The kinetic energy of the triplet As⁻ ion from energy bounds alone

As⁻ is a free ion. Ĥ is the Coulomb Hamiltonian of 6 electrons (28 more are frozen) in 9 orbitals: 4s² 4p⁴ of Hartree–Fock (ROHF) in aug-cc-pVDZ, and the 5 virtual combinations with the largest summed exchange integrals with them. Its rounded integrals define a finite-basis problem, not the continuum one. Energies are in mEh, with totals counted from E(ROHF) = −2234.154 Eh. The spin-averaged Fock levels are 4s −442, 4p −42/78 and 4d 909/911/912. Percentages are uncertified weights of vectors in excitations i → a of the ROHF determinant (only the largest are listed).

ψ is the lowest of 429 ³B₁g states (in D₂h), and A is the kinetic energy, ½Σp² over the 6 active electrons (in Eh). Operators are projected on these states. Enclose ⟨A⟩ in ψ from the concavity of the lowest energy of Ĥ + λA, using a sharp floor under the second level and these trial states, found anew at each λ in fixed orbitals: configuration interaction truncated by excitation rank. Bounds are rounded outwards. Widths are taken from the printed bounds; other table entries, intermediate steps and diagnostics use unrounded values.

As exceptions, the worked example's bounds on ⟨A⟩, its δ, each λ* and ratios quoted in the text come from the printed numbers. The Ritz bound U is rounded up, and Temple's L down.

Shell by shell, ROHF gives 2×2.362 (4s) + 4×1.272 (4p) ≈ 9.81. A's spectrum lies between A₋ = 8.57 and A₊ = 13.54. With ψ as a trial state, the lowest ³B₁g level of Ĥ + λ(A − 9.81) obeys E₀(λ) ≤ E₀(0) + λ(⟨A⟩ − 9.81). So ⟨A⟩ is enclosed by a Ritz bound U ≥ E₀(0) and Temple's L = E − σ²/(β − E) ≤ E₀(±λ), where E and σ are a trial state's mean energy and spread. β is the second level (at λ = 0, 89% 4s → 4d) rounded down, and is proved by an untimed Cholesky factorization after lifting the lowest state. λ is in mEh per Eh.

CISDT (207 functions) has U = −50.50. At λ = 200, L = −47.267 − 26.788²/(832 + 47.267) ≈ −48.09, so ⟨A⟩ ≥ 9.81 + (−48.09 + 50.50)/200 ≈ 9.822. At λ = −100, L = −53.390 − 32.183²/(829 + 53.390) ≈ −54.57, so ⟨A⟩ ≤ 9.81 + (−50.50 + 54.57)/100 ≈ 9.851.
λ | E | σ | β | L | ⟨A⟩
−500 | −84.07 | 54.1 | 214 | −93.88 | ≤ 9.897
−200 | −57.45 | 35.2 | 779 | −58.93 | ≤ 9.853
−100 | −53.39 | 32.2 | 829 | −54.57 | ≤ 9.851
−50 | −51.82 | 31.0 | 839 | −52.90 | ≤ 9.858
−20 | −51.00 | 30.3 | 842 | −52.04 | ≤ 9.887
0 | −50.50 | 29.9 | 843 | −51.51 | –
50 | −49.41 | 29.0 | 843 | −50.36 | ≥ 9.812
100 | −48.52 | 28.2 | 841 | −49.41 | ≥ 9.820
200 | −47.27 | 26.8 | 832 | −48.09 | ≥ 9.822
500 | −47.14 | 23.9 | 787 | −47.83 | ≥ 9.815
1000 | −57.36 | 21.2 | 699 | −57.96 | ≥ 9.802

Summed over excited states, the uncertified curvature −E₀″(0) is χ = 2×0.0419²/894 (89% 4s → 4d) + 2×0.0652²/932 (93% 4s → 4d) + 2×0.105²/1073 (84% 4s → 4d) + 2×0.186²/1592 (90% 4p² → 4d²) + … ≈ 9.16×10⁻⁵. If the uncertainty δ = U − L(0) = 1.01 and χ stayed constant, ±λ would give a width of 2δ/λ + χλ, which is least, 0.027, at λ* = √(2.02/(9.16×10⁻⁵)) ≈ 150. Of the actual 0.029, rounding aside, about 46% comes from curvature, 38% from the errors of L and the rest from the error of U. Upper bounds E cannot replace L: doing so at λ = ±10 would claim [9.83359, 9.83449], and miss the true 9.83467.

For each trial space, trying round λ in a range set by λ*, the excitation gap and A's spread, and with the width in units of 0.0242, the distance from ROHF's 9.8105 to the uncertified true 9.8347:
trial | dimension | ms each | δ | λ* | best λ tried | lower | upper | width
ROHF | 1 | <0.1 | 88 | 1400 | 1000, −200 | 9.68 | 10.29 | 25
CIS | 7 | 0.1 | 69 | 1200 | 2000, −200 | 9.72 | 10.20 | 20
CISD | 52 | 0.2 | 3.7 | 280 | 500, −200 | 9.809 | 9.868 | 2.4
CISDT | 207 | 1 | 1.0 | 150 | 200, −100 | 9.822 | 9.851 | 1.2
CISDTQ | 369 | 5 | 0.016 | 19 | ±20 | 9.8329 | 9.8365 | 0.15
CISDTQ5 | 417 | 7 | 0.0010 | 4.7 | ±5 | 9.83423 | 9.83511 | 0.036

From CISDT to CISDTQ5, δ shrinks 1000-fold and the width 33-fold. The ROHF value, 9.810495, is first excluded by CISDT, and CISDTQ5 proves that correlation in this space raises ⟨A⟩ by 0.02373 to 0.02462 Eh. Of the uncertified shift, 0.0242, changes of occupation (chiefly 4s −0.024, 4p −0.028 and 4d +0.052) supply 0.0225. The other 0.0017 is off-diagonal, A_pq times the density matrix, with its largest term from 4s–4d (2×0.0859×0.00993 ≈ 0.0017).